Which solvable potential comes closest to a power plus a logarithm?

In the continuum in three dimensions, H = −∇² + V(r) (ħ = 1, mass ½), with V(r) = r + ln r. With n radial nodes, bound the levels (n = 0, ℓ = 0), (n = 0, ℓ = 1), (n = 1, ℓ = 0) and (n = 0, ℓ = 2) by pointwise comparison with solvable potentials. Errors, in brackets, are relative to the kinetic energy.

Bounds are rounded outwards (lower ones down, upper ones up); bounds on U − W may have an extra margin. Errors and the gap come from the printed numbers.

Let U be V plus the centrifugal term. If U − W ≥ c everywhere, min–max puts each level above c plus W's level, and U − W ≤ c puts it below. Each c is proved in interval arithmetic, for rounded parameters. Only some of the forms tried are listed. On each side the last is the best, leaving aside any that barely improves on a simpler one. Errors are measured from the middle of the node count's interval.

For n = 0, ℓ = 0, U = r + ln r, and a validated node count gives 2.566 < E < 2.567, with a kinetic energy near 1.14.
- The Coulomb form, W = s(s − 1)/r² − b/r, has the level −b²/(2n + 2s)². With s = 1 and b = 2: W = −2/r and U − W ≥ 2.999, tightest at r ≈ 1.0. Adding −(2/2)² ≈ −1.000 gives E ≥ 1.99 (51%).
- The Pöschl–Teller form, W = α²s(s − 1)/sinh²(αr) − α²b(b + 1) sech²(αr), has the level −α²(b − s − 2n)² if b > s + 2n. With α = 0.6, s = 0.9 and b = 2.93: W = −0.0324/sinh²(0.6r) − 4.145364 sech²(0.6r) and U − W ≥ 3.941, tightest at r ≈ 0.45 and 1.7. Adding −(0.6·2.03)² ≈ −1.484 gives E ≥ 2.45 (10%).
- From below, the search found no gain from moving s away from 1 in the Coulomb form.
- The oscillator form, W = s(s − 1)/r² + b²r², has the level b(4n + 2s + 1). With s = 1 and b = 0.798: W = 0.636804r² and U − W ≤ 0.49, tightest at r ≈ 1.4. Adding 0.798·3 ≈ 2.394 gives E ≤ 2.89 (28%).
- The trigonometric Rosen–Morse form, W = s(s − 1)α²/sin²(αr) − bα cot(αr), has the level −b²/(2n + 2s)² + α²(n + s)² inside a wall at π/α. With α = 0.84, s = 1.32 and b = 2.22: W = 0.29804544/sin²(0.84r) − 1.8648 cot(0.84r) and U − W ≤ 2.199, tightest at r ≈ 0.55 and 1.8. Adding 1.1088² − (2.22/2.64)² ≈ 0.522 gives E ≤ 2.73 (14%).
- From above, the search found no gain from moving s away from 1 in the oscillator form.
The gap is 25%. This is how far the two best curves lie from U:
r | 0.32 | 0.68 | 1.2 | 1.9 | 2.7
probability inside r | 2% | 15% | 49% | 85% | 98%
Pöschl–Teller, below | 0.104 | 0.063 | 0.062 | 0.013 | 0.359
trigonometric Rosen–Morse, above | 0.475 | 0.023 | 0.057 | 0.002 | 0.575

For n = 0, ℓ = 1, U = r + ln r + 2/r², and a validated node count gives 4.0320 < E < 4.0321, with a kinetic energy near 1.48.
- Coulomb, with s = 2 and b = 4.66: W = 2/r² − 4.66/r and U − W ≥ 4.971, tightest at r ≈ 1.7. Adding −(4.66/4)² ≈ −1.357 gives E ≥ 3.61 (29%).
- Pöschl–Teller, with α = 0.34, s = 1.82 and b = 6.33: W = 0.17252144/sinh²(0.34r) − 5.36371284 sech²(0.34r) and U − W ≥ 6.3489, tightest at r ≈ 1.1 and 2.4. Adding −(0.34·4.51)² ≈ −2.3513 gives E ≥ 3.997 (2.4%).
- Oscillator, with s = 2 and b = 0.611: W = 2/r² + 0.373321r² and U − W ≤ 1.2, tightest at r ≈ 2.0. Adding 0.611·5 ≈ 3.055 gives E ≤ 4.26 (15%).
- Trigonometric Rosen–Morse, with α = 0.51, s = 2.54 and b = 5.14: W = 1.01740716/sin²(0.51r) − 2.6214 cot(0.51r) and U − W ≤ 3.426, tightest at r ≈ 1.1 and 2.7. Adding 1.2954² − (5.14/5.08)² ≈ 0.6543 gives E ≤ 4.081 (3.3%).

For n = 1, ℓ = 0, U = r + ln r, and a validated node count gives 4.869 < E < 4.870, with a kinetic energy near 1.71.
- Pöschl–Teller, with α = 0.38, s = 0.89 and b = 6.11: W = −0.01413676/sinh²(0.38r) − 6.27303924 sech²(0.38r) and U − W ≥ 6.217, tightest at r ≈ 0.42 and 3.0. Adding −(0.38·3.22)² ≈ −1.4972 gives E ≥ 4.71 (9.3%).
- Oscillator, with s = 1 and b = 0.511: W = 0.261121r² and U − W ≤ 1.791, tightest at r ≈ 2.6. Adding 0.511·7 ≈ 3.577 gives E ≤ 5.37 (29%).
- Trigonometric Rosen–Morse, with α = 0.57, s = 1.53 and b = 3.62: W = 0.26346141/sin²(0.57r) − 2.0634 cot(0.57r) and U − W ≤ 3.549, tightest at r ≈ 0.57 and 3.2. Adding 1.4421² − (3.62/5.06)² ≈ 1.568 gives E ≤ 5.12 (15%).

For n = 0, ℓ = 2, U = r + ln r + 6/r², and a validated node count gives 5.1874 < E < 5.1875, with a kinetic energy near 1.77.
- Coulomb, with s = 3 and b = 7.74: W = 6/r² − 7.74/r and U − W ≥ 6.497, tightest at r ≈ 2.3. Adding −(7.74/6)² ≈ −1.664 gives E ≥ 4.83 (20%).
- Pöschl–Teller, with α = 0.25, s = 2.77 and b = 9.8: W = 0.30643125/sinh²(0.25r) − 6.615 sech²(0.25r) and U − W ≥ 8.2573, tightest at r ≈ 1.6 and 3.1. Adding −(0.25·7.03)² ≈ −3.0888 gives E ≥ 5.168 (1.1%).
- Oscillator, with s = 3 and b = 0.515: W = 6/r² + 0.265225r² and U − W ≤ 1.763, tightest at r ≈ 2.6. Adding 0.515·7 ≈ 3.605 gives E ≤ 5.37 (10%).
- Trigonometric Rosen–Morse, with α = 0.39, s = 3.77 and b = 8.32: W = 1.58836509/sin²(0.39r) − 3.2448 cot(0.39r) and U − W ≤ 4.2691, tightest at r ≈ 1.7 and 3.2. Adding 1.4703² − (8.32/7.54)² ≈ 0.9442 gives E ≤ 5.214 (1.5%).

By these comparisons, the step from (n = 0, ℓ = 1) up to (n = 1, ℓ = 0) is between 0.62 and 1.13, which proves their order.